7 repelling beads joined by 11 springs

Classical beads a to g move in a plane. Each of the springs ab, af, bc, bf, bg, cd, de, dg, ef, eg, fg has the energy r²/2, and each of the 21 pairs of beads adds −ln r, r being their distance. Springs can cross. Enclose the lowest energy E₀.

Bounds are rounded outwards (lower ones down, upper ones up), the best c down, and energies in other dimensions up. Gaps come from the printed bounds.

For any w > 0, −ln r ≥ m(w) − wr²/2 with m = (1 + ln w)/2, and equality at w = 1/r². Giving each pair a weight w leaves Σ m(w) plus a quadratic form in the positions, with the matrix Ω = L − L(w), where L is the springs' graph Laplacian and L(w) that of the weights. So Ω ⪰ 0 proves E₀ ≥ Σ m(w).

Equal weights. The degrees are 2, 4, 2, 3, 3, 4, 4, and det(λ − L) = λ(λ⁶ − 22λ⁵ + 194λ⁴ − 872λ³ + 2091λ² − 2516λ + 1183). Its lowest nonzero root, 1.4142, must cover the eigenvalue 7w of L(w), so w = 0.202 (rounded down) and E₀ ≥ −6.30.

Paths. There are 11, 9, 1 pairs at graph distances D = 1, 2, 3. Try w = c/D². By Cauchy–Schwarz a pair's r² is at most D times the sum of r² along a shortest path, so it loads each spring there by c/D, shared equally among such paths. The loads, divided by c, are
bc: 1 + 3/2 + (1/4)/3 = 2.5833
bg cd ef: 1 + 2/2 + (1/4)/3 = 2.0833
ab af dg: 1 + (3/2)/2 + (1/2)/3 = 1.9167
de: 1 + (3/2)/2 + (1/4)/3 = 1.8333
bf: 1 + (3/2)/2 = 1.75
fg: 1 + 1/2 + (1/4)/3 = 1.5833
eg: 1 + (1/2)/2 = 1.25
Loads up to 1 keep Ω ⪰ 0, so c ≈ 0.3871. The unrounded c gives m ≈ 0.0255, −0.6677, −1.0732 and E₀ ≥ −6.81. Testing Ω directly allows c = 0.5346, for −3.42.

Free weights. E is convex in the Gram matrix of the beads, so its minimum in 6 dimensions is easy to find, and its unrounded distances give the best w, here rounded down.
pairs | D | r | w | m
ab | 1 | 1.438 | 0.483 | 0.1361
af | 1 | 1.400 | 0.51 | 0.1633
bc | 1 | 1.759 | 0.323 | −0.0651
bf | 1 | 1.201 | 0.693 | 0.3166
bg | 1 | 1.327 | 0.568 | 0.2172
cd | 1 | 1.491 | 0.449 | 0.0996
de | 1 | 1.419 | 0.496 | 0.1494
dg | 1 | 1.256 | 0.633 | 0.2714
ef | 1 | 1.649 | 0.367 | −0.0012
eg | 1 | 0.946 | 1.11 | 0.5522
fg | 1 | 1.119 | 0.798 | 0.3872
ac | 2 | 3.188 | 0.0983 | −0.6599
ae | 2 | 3.037 | 0.108 | −0.6128
ag | 2 | 2.340 | 0.182 | −0.3519
bd | 2 | 2.208 | 0.205 | −0.2924
be | 2 | 2.250 | 0.197 | −0.3123
ce | 2 | 2.588 | 0.149 | −0.4519
cf | 2 | 2.636 | 0.143 | −0.4725
cg | 2 | 1.860 | 0.289 | −0.1207
df | 2 | 2.373 | 0.177 | −0.3658
ad | 3 | 3.493 | 0.0819 | −0.7511
Ω has the diagonal 0.537, 1.531, 0.549, 0.958, 0.573, 1.312, 0.42, and exact elimination finds only the positive pivots 0.537, 1.03, 0.202, 0.05, 0.02, 0.02. So E₀ ≥ −2.165. Weights of 14 digits (<0.01 s) give −2.143035, and with the best of 150 descents in 2D,
−2.143035 ≤ E₀ ≤ −2.143034.

Relative to the spring energy, which the virial theorem fixes at 10.5, the gap is 40% with equal weights, 44% with paths, 12% with the best c and under 0.0001% with free weights. The relaxed optimum spans 2 dimensions (numerically), with Σx² = 8.77, 4.20 along its principal axes. In 1D the best found is 1.562.